Cutting planes from counting electrons and coupling spins: 6 electrons in 6 orbitals of the molecule O=C=CC=S with its O–C2 bond stretched to 2.00 Å

The molecule C₃H₂OS (SMILES O=C=CC=S, with its heavy atoms numbered from the left), with its O–C2 bond stretched from 1.15 to 2.00 Å. It lies in the xy plane. Bond lengths in Å: C2–C3 1.31. We keep 6 electrons in 6 localized RHF/6-31G orbitals, and freeze the other 38. Filled in the mean field: 1 = σ(O–C2), 2 = p(O), 3 = πz(C2–C3). Empty: 4 = p(C2), 5 = πz*(C2–C3), 6 = σ*(O–C2).

H = Σ h_pq E_pq + ½ Σ (pq|rs)(E_pq E_rs − δ_qr E_ps), where E_pq = a_p†a_q + b_p†b_q, and a and b annihilate up and down electrons. Our bounds are for this finite model, defined by these rounded integrals, with h_pq = h_qp, (pq|rs) = (qp|rs) = (rs|pq) and all others zero. All energies are in millihartree.
h11 = −2632, h22 = −2348, h33 = −2012, h44 = −2205, h55 = −1840, h66 = −2370, h12 = 1, h14 = 5, h16 = −27, h24 = 1, h35 = −296, h46 = 2
(11|11) = 618, (11|22) = 353, (11|33) = 360, (11|44) = 531, (11|55) = 428, (11|66) = 424, (22|22) = 768, (22|33) = 190, (22|44) = 262, (22|55) = 216, (22|66) = 676, (33|33) = 445, (33|44) = 408, (33|55) = 454, (33|66) = 225, (44|44) = 604, (44|55) = 460, (44|66) = 316, (55|55) = 493, (55|66) = 260, (66|66) = 740
(12|12) = 8, (13|13) = 27, (14|14) = 78, (15|15) = 52, (16|16) = 90, (24|24) = 14, (25|25) = 1, (26|26) = 36, (34|34) = 13, (35|35) = 133, (36|36) = 4, (45|45) = 19, (46|46) = 12, (56|56) = 8
(11|14) = −1, (11|16) = −89, (11|24) = 20, (11|35) = 129, (22|14) = −2, (22|16) = 124, (22|24) = −71, (22|35) = 45, (22|46) = 1, (33|14) = −1, (33|16) = −65, (33|24) = 22, (33|35) = −17, (33|46) = 1, (44|14) = 1, (44|16) = −105, (44|24) = 35, (44|35) = 104, (55|16) = −82, (55|24) = 25, (55|35) = 16, (66|14) = −1, (66|16) = 116, (66|24) = −52, (66|35) = 63, (66|46) = 1
(12|14) = 13, (12|26) = 13, (12|46) = −6, (13|15) = 36, (13|36) = −10, (13|56) = −14, (14|26) = −1, (14|46) = −29, (15|36) = −13, (15|56) = −20, (16|24) = −28, (16|35) = −32, (23|34) = 1, (23|45) = 1, (24|35) = 6, (25|34) = 1, (25|45) = 2, (26|46) = −4, (34|45) = 14, (36|56) = 5

How far can a lower bound on the energy E of the lowest singlet be raised by linear inequalities that can be derived by hand, with no new matrix conditions? The variational 2-RDM (two-electron reduced density matrix) lower bound, or bootstrap, is a semidefinite program. Its unknowns are the one- and two-body moments (expectation values), and it minimizes ⟨H⟩ under conditions that the true state meets. The moments that it finds, the minimizer, need not be those of any state. They can be taken real, and averaged over spin rotations and the changes of orbitals' signs that leave H unchanged. We start with the sum rules ⟨N⟩ = 6, ⟨E_pq N⟩ = 6⟨E_pq⟩ and ⟨S²⟩ = 0, and with ⟨O†O⟩ ≥ 0 for every O that removes two electrons (the P condition), adds two (Q) or moves one (G). At each step we try several further conditions, and keep the cheapest that gains at least half as much as the best.

For orbital 1, say, n1 = E11, m1 = 2 − n1, S1 is its spin, and z1, s1 and d1 project on zero, single and double occupation. A configuration lists the number of electrons in each orbital. The upper bound comes from a trial state, here the lowest singlet eigenvector, at −8687.267. Its main configurations, with their weights rounded down, are 222000 65.2%, 112101 15.6%, 212100 10.0%, 220020 2.0%, 202002 1.6%, 122001 1.4%. Numbers are computed in floating point unless they are called proved. Proved bounds are rounded outwards. Unproved energies and gains can be off by 1 in their last digit, as we round them so that they add up. Working uses the printed numbers, an expectation value given without working uses the unrounded moments, and a 0 may be a small number rounded.

Step 1. P, Q and G give −8712.437, which leaves a gap of 25.170. We show a few of the moments, rounded, in units of 10⁻³. We mostly pick ones that differ a lot from the trial state's, or that a test below depends on.
moment | meaning | trial state | minimizer
z1 | σ(O–C2) empty | 15 | 46
m1m2 | holes in σ(O–C2) times holes in p(O) | 177 | 238
m3n4 | holes in πz(C2–C3) times electrons in p(C2) | 28 | 122
m3n5 | holes in πz(C2–C3) times electrons in πz*(C2–C3) | 139 | 191
S1·S4 | spin correlation of σ(O–C2) and p(C2) | 39 | 41
S2·S3 | spin correlation of p(O) and πz(C2–C3) | −1 | −31
E61² | a pair from σ(O–C2) to σ*(O–C2) | −146 | −273
Against the trial state, the minimizer changes the terms of H that move no electrons by +0.62. Among the others, it saves most on moving a pair from σ(O–C2) to σ*(O–C2) (−11.36), then a pair from σ(O–C2) to p(C2) (−7.24), then a pair from πz(C2–C3) to πz*(C2–C3) (−5.76).
With K = n4 + n5 + n6 electrons excited, ⟨K(K − 1)⟩/⟨K⟩ would be 1 for double excitations alone. It is 0.98 in the trial state and 1.55 in the minimizer, whose excitations come in larger bunches.

To find the numbered tests, we scan thousands of simple inequalities at the minimizer, and pick a few that it breaks, favouring short ones with a large estimated gain.

(1) The spin of p(C2) can couple to σ(O–C2) only while that holds one electron, and S1·S4 is −¾ in a singlet and ¼ in a triplet. So S1·S4 ≤ ¼ s1.
⟨¼ s1 − S1·S4⟩ = ¼(137) − 41 = −6.75, which is impossible. The trial state gives 7.7. Mixing in 6.75/14.45 ≈ 47% of the trial state would repair it, so alone it can close at most that much of the gap.

(2) An odd number of electrons in πz(C2–C3), p(C2) and πz*(C2–C3) leaves a net spin. With Y = m3 − n4 − n5 + 1 and T = S3 − S4 + S5, Y + 2Tz is odd, so its square is at least 1, and averaging over rotations gives 3Y² + 4T² ≥ 3.
⟨Y²⟩ = ⟨1 + 3 m3 − n4 − n5 + 2 z3 + 2 d4 + 2 d5 − 2 m3n4 − 2 m3n5 + 2 n4n5⟩ = 1000 + 3(109) − 301 − 99 + 2(45) + 2(24) + 2(47) − 2(122) − 2(191) + 2(88) = 709
⟨T²⟩ = ⟨¾ s3 + ¾ s4 + ¾ s5 − 2 S3·S4 + 2 S3·S5 − 2 S4·S5⟩ = ¾(19) + ¾(254) + ¾(6) − 2(16) + 2(1) − 2(11) ≈ 157
⟨3Y² + 4T² − 3⟩ = 3(709) + 4(157) − 3000 = −245, which is impossible. The trial state gives 99. So alone it can close at most 245/344 ≈ 71% of the gap.

(3) An orbital that is empty or doubly occupied acts as a spin ½ (Anderson's pseudospin), which adding a pair flips. W = ¼[(n1 − 1)(n2 − 1) + (E12² + E21²)] is a product of the pseudospins of σ(O–C2) and p(O). It is ¼ or −¾ if neither is singly occupied, and otherwise 0. So W ≤ ¼(1 − s2).
⟨¼(1 − s2) − W⟩ = ⟨¼ m1 + ½ z2 − ¼ m1m2 − ½ E21²⟩ = ¼(230) + ½(18) − ¼(238) − ½(44) = −15, which is impossible. The trial state gives 8.2. So alone it can close at most 15/23.2 ≈ 65% of the gap.

A condition's cost is its number of Lagrange multipliers: one for an equation or inequality, and r(r + 1)/2 for each spin block with r rows, which makes 2034 for P, Q and G. Its gain is the rise in the bound when we add it and solve again.
condition | cost | gain
(1) alone | 1 | 0.532
(2) alone | 1 | 0.485
(3) alone | 1 | 1.602
(1) for every choice of orbitals | 30 | 1.482
(3) for every choice of orbitals | 30 | 1.602
(2) for every choice of orbitals | 60 | 0.811
We keep (3) alone, and the gap falls to 23.568.

Step 2.
moment | meaning | trial state | minimizer
d5 | πz*(C2–C3) doubly occupied | 33 | 49
z1 | σ(O–C2) empty | 15 | 41
m3n5 | holes in πz(C2–C3) times electrons in πz*(C2–C3) | 139 | 196
S2·S3 | spin correlation of p(O) and πz(C2–C3) | −1 | −26
E61² | a pair from σ(O–C2) to σ*(O–C2) | −146 | −238
⟨K(K − 1)⟩/⟨K⟩ is 1.49, against 0.98 in the trial state.

(4) W = 3 S1·S6 − 5 S1·S4 vanishes unless σ(O–C2) has an unpaired electron. If only orbital 6 has one too, W ≥ −9/4, and if only 4 has, W ≥ −5/4. If both have, W is −½ in the quartet and −3 or 4 in the doublets. So W ≥ −3 s1.
⟨3 s1 + 3 S1·S6 − 5 S1·S4⟩ = 3(146) + 3(−118) − 5(40) = −116, which is impossible. The trial state gives 38. So alone it can close at most 116/154 ≈ 75% of the gap.

(5) The spin of πz*(C2–C3) can't pair fully with p(O) and σ*(O–C2) at once. They have spin j ≤ 1, and its product with a spin ½ is at least −(j + 1)/2. So S5·(S2 + S6) ≥ −s5.
⟨s5 + S2·S5 + S5·S6⟩ = 5 + (−9) + (−15) = −19, which is impossible. The trial state gives 3.6. So alone it can close at most 19/22.6 ≈ 84% of the gap.

(6) An odd number of electrons in p(O), πz(C2–C3) and πz*(C2–C3) leaves a net spin. With Y = m2 − m3 + n5 − 1 and T = S2 + S3 + S5, Y + 2Tz is odd, so 3Y² + 4T² ≥ 3.
⟨Y²⟩ = ⟨1 − m2 + 3 m3 − n5 + 2 z2 + 2 z3 + 2 d5 − 2 m2m3 + 2 m2n5 − 2 m3n5⟩ = 1000 − 346 + 3(110) − 103 + 2(27) + 2(46) + 2(49) − 2(70) + 2(34) − 2(196) = 661
⟨T²⟩ = ⟨¾ s2 + ¾ s3 + ¾ s5 + 2 S2·S3 + 2 S2·S5 + 2 S3·S5⟩ = ¾(291) + ¾(17) + ¾(5) + 2(−26) + 2(−9) + 2(1) ≈ 167
⟨3Y² + 4T² − 3⟩ = 3(661) + 4(167) − 3000 = −349, which is impossible. The trial state gives 53.

condition | cost | gain
(4) alone | 1 | 1.281
(5) alone | 1 | 0.594
(6) alone | 1 | 0.871
(4), (5) and (6) | 3 | 2.060
(1) for every choice of orbitals | 30 | 0.798
(5) for every choice of orbitals | 60 | 0.905
(6) for every choice of orbitals | 60 | 1.147
(2) for every choice of orbitals | 60 | 0.645
(4) for every choice of orbitals | 120 | 2.071
We keep (4) alone, and the gap falls to 22.287.

Step 3. The unit is now 10⁻⁴.
moment | meaning | trial state | minimizer
d5 | πz*(C2–C3) doubly occupied | 326 | 474
m1n6 | holes in σ(O–C2) times electrons in σ*(O–C2) | 2201 | 3136
m3n4 | holes in πz(C2–C3) times electrons in p(C2) | 276 | 1248
S4·S5 | spin correlation of p(C2) and πz*(C2–C3) | −5 | 110
E61 | an electron from σ(O–C2) to σ*(O–C2) | 2789 | 3083
⟨K(K − 1)⟩/⟨K⟩ is 1.42, against 0.98 in the trial state.

(7) W = 2 S5·S6 + S2·S5 vanishes unless πz*(C2–C3) has an unpaired electron. If only orbital 6 has one too, W ≥ −3/2, and if only 2 has, W ≥ −¾. If both have, W is ¾ in the quartet and −¾ ± ½√3 in the doublets. So, rounding down, W ≥ −(13/8) s5.
⟨(13/8) s5 + 2 S5·S6 + S2·S5⟩ = (13/8)(68) + 2(−177) + (−65) = −308.5, which is impossible. The trial state gives 51.

(8) X = m1 + m2 − n6, or 4 less the electrons in σ(O–C2), p(O) and σ*(O–C2), takes integer values, so X² ≥ X.
⟨X⟩ = ⟨m1 + m2 − n6⟩ = 2540 + 3631 − 3027 = 3144
⟨X²⟩ = ⟨m1 + m2 + n6 + 2 z1 + 2 z2 + 2 d6 + 2 m1m2 − 2 m1n6 − 2 m2n6⟩ = 2540 + 3631 + 3027 + 2(323) + 2(195) + 2(419) + 2(2333) − 2(3136) − 2(3249) = 2968
⟨½X(X − 1)⟩ = ½(2968) − ½(3144) = −88, which is impossible. The trial state gives 91. So alone it can close at most 88/179 ≈ 49% of the gap.

(9) The spin of p(C2) can couple to πz*(C2–C3) only while that holds one electron. So S4·S5 ≤ ¼ s5.
⟨¼ s5 − S4·S5⟩ = ¼(68) − 110 = −93, which is impossible. The trial state gives 36. So alone it can close at most 93/129 ≈ 72% of the gap.

A triangle inequality says that the probabilities of an occupation pattern on three spin orbitals and of its opposite have a nonnegative sum.
condition | cost | gain
(7) alone | 1 | 0.726
(8) alone | 1 | 0.179
(9) alone | 1 | 0.215
(8) for every choice of orbitals | 20 | 0.180
(9) for every choice of orbitals | 30 | 0.512
(6) for every choice of orbitals | 60 | 0.634
(5) for every choice of orbitals | 60 | 0.670
(7) for every choice of orbitals | 120 | 0.786
all triangle inequalities | 440 | 1.431
We keep (7) alone, and the gap falls to 21.561.

Step 4. The unit is now 10⁻³.
moment | meaning | trial state | minimizer
m1m3 | holes in σ(O–C2) times holes in πz(C2–C3) | 26 | 117
m3n4 | holes in πz(C2–C3) times electrons in p(C2) | 28 | 115
m3n5 | holes in πz(C2–C3) times electrons in πz*(C2–C3) | 139 | 186
S3·S4 | spin correlation of πz(C2–C3) and p(C2) | −2 | 13
E61 | an electron from σ(O–C2) to σ*(O–C2) | 279 | 307
Against the trial state, the minimizer changes the terms of H that move no electrons by +15.03. Among the others, it saves most on moving an electron from σ(O–C2) to σ*(O–C2) (−7.40), then a pair from σ(O–C2) to σ*(O–C2) (−6.04), then a pair from σ(O–C2) to πz*(C2–C3) (−4.90).
⟨K(K − 1)⟩/⟨K⟩ is 1.52, against 0.98 in the trial state.

(10) An odd number of electrons in πz(C2–C3), p(C2) and πz*(C2–C3) leaves a net spin. With Y = m3 − n4 − n5 + 1 and T = S3 − S4 − S5, Y + 2Tz is odd, so 3Y² + 4T² ≥ 3.
⟨Y²⟩ = ⟨1 + 3 m3 − n4 − n5 + 2 z3 + 2 d4 + 2 d5 − 2 m3n4 − 2 m3n5 + 2 n4n5⟩ = 1000 + 3(104) − 317 − 99 + 2(44) + 2(19) + 2(46) − 2(115) − 2(186) + 2(77) = 666
⟨T²⟩ = ⟨¾ s3 + ¾ s4 + ¾ s5 − 2 S3·S4 − 2 S3·S5 + 2 S4·S5⟩ = ¾(16) + ¾(279) + ¾(6) − 2(13) − 2(0) + 2(−3) ≈ 194
⟨3Y² + 4T² − 3⟩ = 3(666) + 4(194) − 3000 = −226, which is impossible. The trial state gives 85. So alone it can close at most 226/311 ≈ 73% of the gap.

(11) The spin of p(C2) can couple to πz(C2–C3) only while that holds one electron. So S3·S4 ≤ ¼ s3.
⟨¼ s3 − S3·S4⟩ = ¼(16) − 13 = −9, which is impossible. The trial state gives 5.3. So alone it can close at most 9/14.3 ≈ 63% of the gap.

(12) W = ¼[(n1 − 1)(n3 − 1) + (E13² + E31²)] is a product of the pseudospins of σ(O–C2) and πz(C2–C3). It is ¼ or −¾ if neither is singly occupied, and otherwise 0. So W ≤ ¼(1 − s1).
⟨¼(1 − s1) − W⟩ = ⟨¼ m3 + ½ z1 − ¼ m1m3 − ½ E31²⟩ = ¼(104) + ½(31) − ¼(117) − ½(45) = −10.25, which is impossible. The trial state gives 14.3. So alone it can close at most 10.25/24.55 ≈ 42% of the gap.

condition | cost | gain
(10) alone | 1 | 0.542
(11) alone | 1 | 0.151
(12) alone | 1 | 0.316
(10), (11) and (12) | 3 | 0.717
(11) for every choice of orbitals | 30 | 0.163
(12) for every choice of orbitals | 30 | 0.331
(10) for every choice of orbitals | 60 | 0.564
(5) for every choice of orbitals | 60 | 0.026
all triangle inequalities | 440 | 0.824
The last addition has cut the gain of (5) for every choice of orbitals from 0.670 to 0.026. We keep (10) alone, and the gap falls to 21.019.

One more scan finds no promising inequality that differs much from the earlier tests, so we stop.

Erdahl's T1 condition is ⟨O†O + OO†⟩ ≥ 0 for any sum O of products of three annihilators. The three-body terms cancel. T2 is like T1, but for products of a creator followed by two annihilators. T2′ extends T2 by letting each of its two squares add its own single annihilators, on any of the same orbitals, to O.
These four additions cost 4, and close 16% of the gap. Leaving out each addition in turn would lose 1.122, 1.511, 1.150 and 0.542. For comparison, P, Q and G would leave 8.518 with all of T1 at a cost of 2695, or 1.966 with all of T2′ at a cost of 30201. On top of all of T2′, our inequalities would add next to nothing.

For the conditions that we kept, the Lagrange multipliers write H as a constant plus terms with nonnegative expectation values (a sum-of-squares certificate, too long to print). Rounding them and the trial state, checking in exact arithmetic and rounding the result outwards proves −8708.286 ≤ E ≤ −8687.266.
Evaluating the certificate in the trial state shows where the remaining gap is, rounded so as to add up: 1.974 in P, 2.046 in Q, 14.404 in G, 1.114 in (3), 0.839 in (4), 0.326 in (7) and 0.316 in (10).